Ising model on the ruby lattice, with J₁, J₂, J₄, J₅ and h

The infinite ruby lattice has sites (−1,−1), (2,−1), (1,1), (3,1), (−1,2), (1,3), repeated with periods (5,0) and (0,5), with metric R² = x² + xy + y². Each site has a spin σ = ±1, and H = Σ J σᵢσⱼ − Σ h σᵢ, counting each pair once, with couplings labelled by symmetry class.

class | R² | example | pairs per site
1 | 3 | (2,−1) to (1,1) | 1
2 | 4 | (1,1) to (3,1) | 1
4 | 9 | (−2,1) to (1,1) | 1
5 | 12 | (−1,−1) to (1,1) | 1/2

Bound the ground-state energy per site, E₀, for (J₁, J₂, J₄, J₅, h) = (5, 4, 1, 2, 11), (6, −5, 2, 2, 15), (20, −20, 21, 18, 32), (3, −1, 1, −1, 3), (12, −11, 8, −2, 3) and (3, −2, 1, −1, 2).

With spatial averages M = ⟨σ⟩ and C = ⟨σᵢσⱼ⟩, the energy per site is E = J₁C₁ + J₂C₂ + J₄C₄ + (1/2)J₅C₅ − hM. An inequality that holds in every state of a small cluster can be averaged over all the cluster's symmetry images. That makes it a linear constraint on these moments in any configuration, periodic or not. Below, a, b, c, … are the values on a cluster's sites, in order, and brackets give the classes of their pairs. Each step adds a constraint that the last optimum violates, and minimizes E again. The steps were picked from a wider search, with the final certificate known.

For (5, 4, 1, 2, 11), E = −11M + 5C₁ + 4C₂ + C₄ + C₅. Term by term, E ≥ −22 at the moments (M, C₁, C₂, C₄, C₅) = (1, −1, −1, −1, −1).
On the pair a (2,−1), b (1,1) [in class 1], L₁ = ⟨(1−a)(1−b)⟩ = 1 − 2M + C₁ ≥ 0. It was −2 at the last optimum; now linear programming gives E ≥ −12 at (1, 1, −1, −1, −1).
On (1,1), (3,1) [in class 2], L₂ = ⟨(1−a)(1−b)⟩ = 1 − 2M + C₂ ≥ 0. It was −2; now E ≥ −11 at (0, −1, −1, −1, −1).
On the equilateral triangle a (1,1), b (3,1), c (1,3) [all pairs in class 2], ⟨(a+b+c)²⟩ = 3 + 6C₂ ≥ 1, as the sum is odd, so L₃ = 1 + 3C₂ ≥ 0. It was −2; now E ≥ −26/3 at (1/3, −1/3, −1/3, −1, −1).
On (−1,−1), (1,1) [in class 5], L₄ = ⟨(1−a)(1−b)⟩ = 1 − 2M + C₅ ≥ 0. It was −2/3; now E ≥ −25/3 at (0, −1, −1/3, −1, −1).
On (−2,1), (1,1), (−1,2) [ac, bc in class 1; ab in 4], (a+b+c)² ≥ 1 gives L₅ = 1 + 2C₁ + C₄ ≥ 0. It was −2; now E ≥ −22/3 at (1/3, −1/3, −1/3, −1/3, −1/3).
On the rectangle a (−1,−1), b (2,−1), c (−2,1), d (1,1) [ac, bd in 1; ab, cd in 4; ad, bc in 5], ⟨(a+b+c+d−1)²⟩ = 5 − 8M + 4C₁ + 4C₄ + 4C₅ ≥ 1, so L₆ = 1 − 2M + C₁ + C₄ + C₅ ≥ 0. It was −2/3; now E ≥ −20/3 at (1/3, −1/3, −1/3, −1/3, 1/3).
The certificate is E + 20/3 = 4L₁ + (1/2)L₂ + (7/6)L₃ + L₆, in which no term is negative. From above, a search of periodic cells suggests σ = −1 only at (−1,−1), (−1,2), (1,3), (3,6), with periods (5,0), (−5,10) (12-site cell). Per cell 8 of 12, 8 of 12, 4 of 12 and 4 of 6 pairs are antiparallel, and the moments are (1/3, −1/3, −1/3, 1/3, −1/3), so E₀ = −20/3.
Relative to the ordering energy (a uniformly random configuration’s energy minus this one’s), 20/3, the gap went 230%, 80%, 65%, 30%, 25%, 10%, 0, and dropping one constraint reopens it to 50% (L₁), 10% (L₂), 35% (L₃) or 10% (L₆). The simpler choice of σ = −1 only where x ≡ 2, 3 mod 5 (6-site cell) has moments (1/3, −1/3, −1/3, −1/3, 1), so the certificate's nonzero term is L₆ = 2/3, and it lies 2/3 above the lower bound.

For (6, −5, 2, 2, 15), E = −15M + 6C₁ − 5C₂ + 2C₄ + C₅. With L₁ to L₆, E ≥ −15 at (1, 1, 1, −1, 1).
On (−2,1), (1,1) [in class 4], L₇ = ⟨(1−a)(1−b)⟩ = 1 − 2M + C₄ ≥ 0. It was −2; now E ≥ −25/2 at (1/2, 0, 1, 0, 0).
On a (1,−2), b (2,−1), c (−2,1), d (1,1), e (−1,2) [ab, bd, ce, de in 1; ac, ad, be, cd in 4; ae, bc in 5], ⟨(a+b+c+d+e−2)²⟩ = 9 − 20M + 8C₁ + 8C₄ + 4C₅ ≥ 1, so L₈ = 2 − 5M + 2C₁ + 2C₄ + C₅ ≥ 0. It was −1/2; now E ≥ −61/5 at (3/5, 1/5, 1, 1/5, 1/5).
On the regular hexagon a (1,−2), b (−1,−1), c (2,−1), d (−2,1), e (1,1), f (−1,2) [ab, ac, bd, ce, df, ef in 1; ad, ae, bc, bf, cf, de in 4; af, be, cd in 5], ⟨(a+b+c+d+e+f−3)²⟩ = 15 − 36M + 12C₁ + 12C₄ + 6C₅ ≥ 1, so L₉ = 7 − 18M + 6C₁ + 6C₄ + 3C₅ ≥ 0. It was −4/5; now E ≥ −12 at (2/3, 1/3, 1, 1/3, 1/3).
The certificate is E + 12 = (9/2)L₁ + (1/4)L₄ + (1/2)L₇ + (1/4)L₉ + 5(1 − C₂). Take σ = −1 only at (1,1), (3,1), (1,3), with periods (5,5), (−5,10) (18-site cell). Per cell 6 of 18, 0 of 18, 6 of 18 and 3 of 9 pairs are antiparallel, which matches the optimum, so E₀ = −12.
Relative to the ordering energy, 12, the gap went 25%, 4.2%, 1.7%, 0, and dropping one constraint reopens it to 36% (L₁), 2.8% (L₄), 2.8% (L₇) or 1.7% (L₉). For general couplings the multipliers are (h − 2J₄ − J₅)/2 on L₁, (J₅ + h − 2J₁ − 2J₄)/4 on L₄, (h − 2J₁ − J₅)/2 on L₇, (2J₁ + 2J₄ + J₅ − h)/12 on L₉ and −J₂ on (1 − C₂). Varying h alone, the proof holds for 14 ≤ h ≤ 18. Below 14 the structure is beaten by σ = −1 only at (−2,1), (1,1), (3,1), (1,3), (1,6), (1,8), with periods (5,5), (−5,10) (18-site cell), with moments (1/3, −1/3, 1, 1/3, −1/3). Above 18 it is beaten by σ = +1 everywhere, with moments (1, 1, 1, 1, 1).

For (20, −20, 21, 18, 32), E = −32M + 20C₁ − 20C₂ + 21C₄ + 9C₅. With L₁ to L₉, E ≥ −41 at (0, 0, 1, −1, 0).
On (1,−2), (−2,1), (1,1) [all pairs in class 4], (a+b+c)² ≥ 1 gives L₁₀ = 1 + 3C₄ ≥ 0. It was −2; now E ≥ −344/9 at (1/9, −1/3, 1, −1/3, −1/9).
On the sites of L₉, ⟨(a+b+c+d+e+f−1)²⟩ = 7 − 12M + 12C₁ + 12C₄ + 6C₅ ≥ 1, so L₁₁ = 1 − 2M + 2C₁ + 2C₄ + C₅ ≥ 0. It was −2/3; now E ≥ −106/3 at (1/3, −1/3, 1, −1/3, 1).
On a (2,−1), b (4,−1), c (1,1), d (3,1), e (−1,2), f (4,2), g (1,3), k (−1,4), l (2,4), add these lines, whose means follow the arrows:
  −2(c + d + g) − 3(a + b + e + f + k + l) → −24M
  3(ac + bd + ce + df + gk + gl) → 18C₁
  −2(cd + cg + dg) − 6(ab + ek + fl) → −24C₂
  6(ae + bf + kl) → 18C₄
Over 2⁹ states the least sum is −36, so L₁₂ = 6 − 4M + 3C₁ − 4C₂ + 3C₄ ≥ 0. It was −4/3; now E ≥ −310/9 at (1/3, 1/9, 1, −1/3, 1/9).
The certificate is E + 310/9 = L₇ + (7/9)L₉ + (20/3)L₁₁ + (2/3)L₁₂ + (52/3)(1 − C₂). Take σ = −1 only where 2x + y ≡ 0, 2, 13 mod 15 (18-site cell). Per cell 8 of 18, 0 of 18, 12 of 18 and 4 of 9 pairs are antiparallel, which matches the optimum, so E₀ = −310/9.
Relative to the ordering energy, 310/9, the gap went 19%, 11%, 2.6%, 0, and dropping one constraint reopens it to 6.5% (L₁₁) or 2.6% (L₁₂). Dropping just L₇ or L₉ costs nothing. As C₄ = −1/3 + L₇ − (1/6)L₉ + (1/2)L₁₁, any configuration within ε of E₀ has −1/3 − (3/14)ε ≤ C₄ ≤ −1/3 + ε.

For (3, −1, 1, −1, 3), E = −3M + 3C₁ − C₂ + C₄ − (1/2)C₅. With L₁ to L₁₂, E ≥ −37/10 at (1/5, −3/5, 1, 1/5, 1).
On (2,−1), (−2,1), (1,1) [ac in 1; bc in 4; ab in 5], (a−b+c)² ≥ 1 gives L₁₃ = 1 + C₁ − C₄ − C₅ ≥ 0. It was −4/5; now E ≥ −7/2 at (1/3, −1/3, 2/3, −1/3, 1).
The certificate is E + 7/2 = L₁ + (1/2)L₅ + (1/4)L₁₂ + (1/4)L₁₃ + (1/4)(1 − C₅). Take σ = −1 only at (−1,−3), (4,−3), (−3,−1), (−1,−1), (1,1), (3,1), (1,3), (6,3), with periods (10,0), (0,10) (24-site cell). Per cell 16 of 24, 4 of 24, 16 of 24 and 0 of 12 pairs are antiparallel, which matches the optimum, so E₀ = −7/2.
Relative to the ordering energy, 7/2, the gap went 5.7%, 0, and dropping one constraint reopens it to 9.5% (L₁₂) or 5.7% (L₁₃). Dropping just L₁ or L₅ costs nothing. For general couplings the multipliers are (J₂ + h)/2 on L₁, (2J₁ + 2J₂ + 2J₄ − h)/6 on L₅, −J₂/4 on L₁₂, (4J₁ − 5J₂ − 8J₄ − 2h)/12 on L₁₃ and (5J₂ + 8J₄ + 2h − 4J₁ − 6J₅)/12 on (1 − C₅). Varying h alone, the proof holds for 3/2 ≤ h ≤ 9/2.

For (12, −11, 8, −2, 3), E = −3M + 12C₁ − 11C₂ + 8C₄ − C₅. With L₁ to L₁₃, E ≥ −56/3 at (0, −1/3, 1, −1/3, 1).
The certificate is E + 56/3 = (39/8)L₅ + (7/24)L₁₀ + (3/4)L₁₂ + 8(1 − C₂) + (1 − C₅). Take σ = −1 only where y ≡ 0 mod 2 (12-site cell). Per cell 8 of 12, 0 of 12, 8 of 12 and 0 of 6 pairs are antiparallel, which matches the optimum, so E₀ = −56/3.
Relative to the ordering energy, 56/3, dropping one constraint reopens the gap to 29% (L₅), 3.1% (L₁₀) or 5.4% (L₁₂). The simpler choice of σ = −1 only where x ≡ 1, 3 mod 5 (6-site cell) has moments (0, −1, 1, 1, −1), so the certificate's nonzero terms are L₁₀ = 4, L₁₂ = 2 and 1 − C₅ = 2, and it lies (7/24)·4 + (3/4)·2 + 2 = 14/3 above the lower bound.

For (3, −2, 1, −1, 2), E = −2M + 3C₁ − 2C₂ + C₄ − (1/2)C₅. With L₁ to L₁₃, E ≥ −41/10 at (1/5, −3/5, 1, 1/5, 1/5).
On a (1,−2), b (6,−2), c (2,−1), d (4,−1), e (−2,1), f (1,1), g (3,1), k (6,1), l (−1,2), m (4,2), o (1,3), p (−1,4), r (2,4), s (−2,6), t (1,6), add:
  −3(a + b + c + d + e + k + l + m + p + r + s + t) − 4(f + g + o) → −48M
  9(ac + bd + el + km + ps + rt) + 3(cf + dg + fl + gm + op + or) → 72C₁
  −4(fg + fo + go) − 18(cd + lp + mr) → −66C₂
  6(cl + dm + pr) + 3(af + bg + ef + gk + os + ot) − 6(ae + bk + st) → 18C₄
  −3(al + bm + ce + dk + pt + rs) → −18C₅
  6(ab + es + kt) − 6(cr + dp + lm) → 0, in a further class 8′, with R² = 25
Over 2¹⁵ states the least sum is −114, so L₁₄ = 19 − 8M + 12C₁ − 11C₂ + 3C₄ − 3C₅ ≥ 0. It was −4/5; now E ≥ −215/54 at (7/27, −13/27, 23/27, −1/27, 5/9).
The certificate is E + 215/54 = (2/9)L₁ + (1/3)L₅ + (5/54)L₁₂ + (1/18)L₁₃ + (4/27)L₁₄. Take σ = −1 only at (4,−6), (6,−4), (−6,−3), (−1,−3), (−6,−1), (−3,−1), (−1,−1), (7,−1), (1,1), (3,1), (−6,2), (1,3), (−6,4), (7,4), (−4,6), (−2,6), (1,6), (3,6), (−4,8), (1,8), with periods (15,0), (0,15) (54-site cell). Per cell 40 of 54, 4 of 54, 28 of 54 and 6 of 27 pairs are antiparallel, which matches the optimum, so E₀ = −215/54.
Relative to the ordering energy, 215/54, the gap went 3.0%, 0, and dropping one constraint reopens it to 1.6% (L₅), 0.85% (L₁₂), 0.27% (L₁₃) or 3.0% (L₁₄). Dropping just L₁ costs nothing. As C₁ = −13/27 + (2/9)L₁ + (1/3)L₅ − (11/27)L₁₂ − (4/9)L₁₃ + (4/27)L₁₄, any configuration within ε of E₀ has −13/27 − 8ε ≤ C₁ ≤ −13/27 + ε.

The searches whose results were kept took 0.8 s.